Building a superpotential for a string-breaking potential for bottom–charm mesons, one function at a time

In the continuum in three dimensions, H = −0.4∇² + V(r), in GeV and GeV⁻¹, for a reduced mass of 1.25, with V(r) = −0.5/r + 4(1 − e^(−0.05r)). Bound the lowest level E with ℓ = 2 and with ℓ = 4 by factorizing H. Errors are relative to the binding energy below V(∞) = 4.

Bounds are rounded outwards (lower ones down, upper ones up). Errors come from the printed numbers, unless stated otherwise.

For ℓ = 2 and any φ(r), let A = d/dr − 3/r + φ. On reduced radial functions H = 0.4A†A + L, where L = V + 0.4(φ′ + 6φ/r − φ²), so E ≥ inf L (Barta), as A†A ≥ 0. If the solution of Au = 0 has a finite norm and energy, it gives the upper bound ⟨L⟩. Maximizing inf L is a convex problem. Of 27 candidate terms, each step adds the one that does best and can be rounded and proved in interval arithmetic, with near ties going to the shorter formula. A few of the others, picked by rank, are compared with it, using unrounded and uncertified optima. The tables give each step's bounds, L at a few radii, and the time to round and prove the lower bound. Errors are measured from the middle of the node count's interval.

1. Alone, a constant leaves an error of 2.1%. Using 1/(10 + r) instead would make it 1.4 times as large, and using e^(−0.1r) instead would make it 1.6 times as large. With φ = 0.9, L = 1.66/r + 3.676 − 4e^(−0.05r) ≥ 0.785, tightest at r ≈ 3.1. Here u = r³ exp(−0.9r).
2. Adding r/(100 + r²) removes 96% of the error. That gain would be 99% as large with r/√(100 + r²), 94% with r e^(−0.1r) and under 1% with 1/r. With φ = 0.285 + 21.42r/(100 + r²), L = 0.184/r + 3.96751 − 4e^(−0.05r) + 59.976/(100 + r²) − 4.88376r/(100 + r²) − 200.66256r²/(100 + r²)² ≥ 0.8486, tightest at r ≈ 1.9 and 4.0. Here u = r³ (100 + r²)^(−10.71) exp(−0.285r).
3. Adding 1/(10 + r) removes 82% of the error. That gain would be 78% as large with r e^(−0.01r²), 31% with r e^(−r) and under 1% with 1/r. With φ = 2.8 + 1.83r/(100 + r²) − 25.657/(10 + r), L = 6.22/r + 0.864 − 4e^(−0.05r) − 61.5768/(r(10 + r)) + 57.47168/(10 + r) + 5.124/(100 + r²) − 4.0992r/(100 + r²) − 253.0498596/(10 + r)² + 37.561848r/((10 + r)(100 + r²)) − 2.80356r²/(100 + r²)² ≥ 0.85054, tightest at r ≈ 2.0 and 4.0.
4. Adding r e^(−0.01r²) removes 55% of the error. That gain would be 45% as large with e^(−0.1r). With φ = 2.8 + 5.6r/(100 + r²) − 25.64/(10 + r) − 0.03812r e^(−0.01r²), φ′ = −5.6(10 + r)(r − 10)/(100 + r²)² + 25.64/(10 + r)² + 0.0007624(r² − 50)e^(−0.01r²) and L ≥ 0.85078, tightest at r ≈ 2.2 and 4.3.
5. Adding r e^(−r²) removes 40% of the error. That gain would be 78% as large with r/(4 + r²). With φ = 2.8 + 5.6r/(100 + r²) − 25.65/(10 + r) − 0.037945r e^(−0.01r²) − 0.013r e^(−r²), φ′ = −5.6(10 + r)(r − 10)/(100 + r²)² + 25.65/(10 + r)² + 0.0007589(r² − 50)e^(−0.01r²) + 0.013(2r² − 1)e^(−r²) and L ≥ 0.85086, tightest at r ≈ 2.4 and 4.3.

A validated node count gives 0.85098026 < E < 0.85098027.
step | lower | error | upper | error | L(1) | L(2.4) | L(3.4) | L(4.6) | L(7) | time
1 | 0.785 | 2.1% | 0.873 | 0.70% | 1.531 | 0.820 | 0.790 | 0.859 | 1.094 | 9 ms
2 | 0.8486 | 0.076% | 0.85112 | 0.0044% | 0.8724 | 0.8494 | 0.8494 | 0.8497 | 0.9052 | 50 ms
3 | 0.85054 | 0.014% | 0.8509839 | 0.00012% | 0.85825 | 0.85066 | 0.85068 | 0.85075 | 0.86087 | 0.1 s
4 | 0.85078 | 0.0064% | 0.85098061 | 0.000011% | 0.86031 | 0.85080 | 0.85088 | 0.85082 | 0.85294 | 0.2 s
5 | 0.85086 | 0.0038% | 0.85098038 | 3.7×10⁻⁶% | 0.85122 | 0.85086 | 0.85096 | 0.85088 | 0.85283 | 0.3 s

Refitting without one term multiplies the final unrounded error by 5.4 (a constant), 4.3 (r/(100 + r²)), 4.9 (1/(10 + r)), 3.1 (r e^(−0.01r²)) and 1.7 (r e^(−r²)). At step 4 the dual optimum (uncertified), the lowest-energy distribution that these terms can't rule out, puts probabilities 0.3917, 0.6066 and 0.0017 at r ≈ 2.25, 4.30 and 12.9. Its ⟨r⟩ ≈ 3.51 and ⟨V⟩ ≈ 0.482 compare with the true 3.51 and 0.482.

For ℓ = 4, L = V + 0.4(φ′ + 10φ/r − φ²).

1. Alone, a constant leaves an error of 1.9%. Using 1/(20 + r) instead would make it 1.3 times as large, and using e^(−0.05r) instead would make it 1.4 times as large. With φ = 1, L = 3.5/r + 3.6 − 4e^(−0.05r) ≥ 1.182, tightest at r ≈ 4.7. Here u = r⁵ exp(−r).
2. Adding r e^(−0.05r) removes 99% of the error. That gain would be 99.5% as large with r/√(100 + r²). With φ = 0.21 + 0.21278r e^(−0.05r), L = 0.34/r + 3.98236 − 3.063768e^(−0.05r) − 0.04000264r e^(−0.05r) − 0.01811013136r²e^(−0.1r) ≥ 1.23367, tightest at r ≈ 3.7 and 6.3. Here u = r⁵ exp(−0.21r + 85.112e^(−0.05r) + 4.2556r e^(−0.05r)).
3. Adding r/√(100 + r²) removes 53% of the error. That gain would be 71% as large with r e^(−0.5r). With φ = 0.15 + 0.456r e^(−0.05r) − 1.9836r/√(100 + r²), L = 0.1/r + 3.991 − 1.9936e^(−0.05r) − 0.06384r e^(−0.05r) − 0.0831744r²e^(−0.1r) − 8.72784/√(100 + r²) + 0.238032r/√(100 + r²) + 0.72361728r²e^(−0.05r)/√(100 + r²) − 1.573867584r²/(100 + r²) + 0.79344r²/(100 + r²)^(3/2) ≥ 1.23387, tightest at r ≈ 4.2 and 7.1.

A validated node count gives 1.23405060 < E < 1.23405061.
step | lower | error | upper | error | L(2) | L(3.8) | L(5) | L(6.4) | L(9) | time
1 | 1.182 | 1.9% | 1.252 | 0.65% | 1.731 | 1.213 | 1.185 | 1.242 | 1.438 | 10 ms
2 | 1.23367 | 0.014% | 1.2340530 | 0.000087% | 1.2484 | 1.23368 | 1.23392 | 1.23369 | 1.24063 | 40 ms
3 | 1.23387 | 0.0065% | u ∉ L² | – | 1.23932 | 1.23393 | 1.23397 | 1.23396 | 1.23597 | 0.1 s

At step 3 the dual optimum (uncertified), the lowest-energy distribution that these terms can't rule out, puts probabilities 0.69 and 0.31 at r ≈ 4.19 and 7.18. Its ⟨r⟩ ≈ 5.12 and ⟨V⟩ ≈ 0.792 compare with the true 5.11 and 0.791.

These factorizations alone put the excitation energy between 0.38288 and 0.38320.